Lowest level of a quantum-well structure with 100 meV barriers

In this cross-section the outer rectangles reach to infinity. The inner columns are 5, 3 and 5 nm wide, and the inner rows, from the top, 6 and 5 nm high.

  1    2    3    4    5
  6   [7]   8   [9]  10
 11  [12] [13] [14] [15]
 16  [17]  18  [19]  20

Brackets mark the well material, with V = 0 and effective mass m = 0.06. Elsewhere V = 100 meV and m = 0.067. Bound the lowest level E of −∇·c∇ + V in the plane, where c = (38.1/m) meV·nm², and its binding energy below the continuum of the quantum wells. Where is the coarse lower bound's slack?

Bounds, including those on the binding energy, are rounded outwards (lower ones down, upper ones up). Gaps and binding energies come from the printed bounds.

In meV and nm, c = 635.0 in the well and 568.7 outside. Motion along any one column or row costs at least that line's one-dimensional lowest level ε.

line | well widths | ε ≥
column 1, 6, 11, 16 | no well | 100
column 2, 7, 12, 17 | unbounded | 0
column 3, 8, 13, 18 | 5 nm | 53.3
column 4, 9, 14, 19 | unbounded | 0
column 5, 10, 15, 20 | 5 nm | 53.3
row 1, 2, 3, 4, 5 | no well | 100
row 6, 7, 8, 9, 10 | 5 nm and 5 nm | 42.3
row 11, 12, 13, 14, 15 | unbounded | 0
row 16, 17, 18, 19, 20 | 5 nm and 5 nm | 42.3

The outermost lines put the continuum's edge between 42.3409 and 42.3410. With ε as the potential along the other axis, and the smaller c throughout, the adiabatic bound is E ≥ 28.9 by columns and 30.8 by rows. Hard walls around a 5 nm strip give E ≤ 635.0×π²/25 ≤ 250.7, too high to show binding.

Hersch's method gives each shared border its own number p, and adds p∫ψ² over that border to the energy on one side and −p∫ψ² on the other, which changes nothing in total. Each rectangle then separates into intervals with these Robin coefficients at their ends (c∂ψ/∂n + pψ = 0), and E is at least the lowest rectangle's level. The table gives each interval's two coefficients and its ground state, with rounded constants and coordinates measured within the rectangle, and adds up the exact levels, each rounded down.

rectangle | x ends: ground state | y ends: ground state | level ≥
1 | (open, −116): exp(0.204x) | (−150, open): exp(−0.264y) | 100 − 23.7 − 39.6 = 36.7
2 | (116, 4): cos(0.178x − 0.85) | (−214, open): exp(−0.376y) | 100 + 18.0 − 80.6 = 37.4
3 | (−4, −48): cosh(0.181x − 0.039) | (−158, open): exp(−0.278y) | 100 − 18.7 − 43.9 = 37.4
4 | (48, 112): cos(0.220x − 0.37) | (−226, open): exp(−0.397y) | 100 + 27.4 − 89.9 = 37.5
5 | (−112, open): exp(−0.197x) | (−152, open): exp(−0.267y) | 100 − 22.1 − 40.7 = 37.2
6 | (open, −200): exp(0.352x) | (−34, 150): sin(0.113(6−y) + 0.41) | 100 − 70.4 + 7.2 = 36.8
7 | (200, 38): cos(0.236x − 0.93) | (−66, 214): sin(0.0510(6−y) + 0.15) | 35.2 + 1.6 = 36.8
8 | (−38, −84): cosh(0.278x − 0.24) | (−108, 158): sinh(0.181(6−y) + 0.78) | 100 − 44.2 − 18.7 = 37.1
9 | (84, 118): cos(0.236x − 0.51) | (−68, 226): sin(0.0473(6−y) + 0.13) | 35.2 + 1.4 = 36.6
10 | (−118, open): exp(−0.208x) | (−148, 152): sinh(0.260(6−y) + 2.1) | 100 − 24.5 − 38.5 = 37.0
11 | (open, −206): exp(0.362x) | (26, 34): cos(0.142y − 0.31) | 100 − 74.7 + 11.4 = 36.7
12 | (206, −32): sin(0.161x + 0.46) | (44, 66): cos(0.179y − 0.37) | 16.5 + 20.3 = 36.8
13 | (32, −12): cos(0.0962x − 0.48) | (66, 108): cos(0.220y − 0.44) | 5.8 + 30.7 = 36.5
14 | (12, 70): cos(0.151x − 0.12) | (52, 68): cos(0.187y − 0.41) | 14.4 + 22.1 = 36.5
15 | (−70, open): exp(−0.110x) | (114, 148): cos(0.264y − 0.60) | −7.8 + 44.2 = 36.4
16 | (open, −188): exp(0.331x) | (open, −26): exp(0.0457y) | 100 − 62.2 − 1.2 = 36.6
17 | (188, 64): cos(0.250x − 0.87) | (open, −44): exp(0.0693y) | 39.7 − 3.1 = 36.6
18 | (−64, −90): cosh(0.312x − 0.38) | (open, −66): exp(0.116y) | 100 − 55.4 − 7.7 = 36.9
19 | (90, 152): cos(0.253x − 0.51) | (open, −52): exp(0.0819y) | 40.7 − 4.3 = 36.4
20 | (−152, open): exp(−0.267x) | (open, −114): exp(0.200y) | 100 − 40.7 − 22.9 = 36.4

Hence E ≥ 36.4, set by rectangles 15, 19 and 20. Subdividing tightens this. Each row below uses the optimal p on its grid for the lower bound, and Rayleigh–Ritz with piecewise biquadratic functions for the upper one. Those end in exponential tails.

parts per inner side | per open side | numbers p | lower | upper | gap/binding | time
1 | 1 | 31 | 36.70 | 38.21 | 30% | 8 ms
2 | 2 | 142 | 37.16 | 37.53 | 7.4% | 20 ms
4 | 4 | 604 | 37.280 | 37.335 | 1.1% | 60 ms
8 | 8 | 2488 | 37.307 | 37.319 | 0.24% | 0.2 s
16 | 17 | 10676 | 37.3148 | 37.3174 | 0.052% | 1.4 s

It binds by 5.0235 to 5.0262 meV (the table divides by the first), where the adiabatic bound allows 11.6 and the certificate 6.0.

With undivided rectangles, the best p makes all 20 levels equal, and their Lagrange multipliers act as probabilities. On the best trial state the 20 inequalities have a total slack of 37.3174 − 36.70 ≈ 0.62. The shares, uncertified, are:

rectangle | multiplier | trial probability | slack
19 | 16.4% | 15.8% | 7.6%
14 | 14.7% | 15.6% | 3.1%
17 | 11.6% | 11.4% | 8.8%
12 | 8.2% | 9.0% | 5.2%
13 | 8.9% | 8.9% | 3.2%
15 | 9.7% | 8.1% | 13.6%
18 | 6.9% | 7.1% | 6.7%
9 | 6.9% | 6.8% | 4.0%
7 | 3.9% | 4.1% | 2.2%
20 | 3.8% | 4.0% | 32.5%
8 | 2.8% | 3.0% | 2.1%
10 | 2.3% | 2.3% | 7.7%
16 | 1.8% | 1.6% | 1.3%
11 | 0.8% | 1.0% | 0.3%
6 | 0.5% | 0.5% | 0.3%
the other five together | 0.8% | 0.8% | 1.4%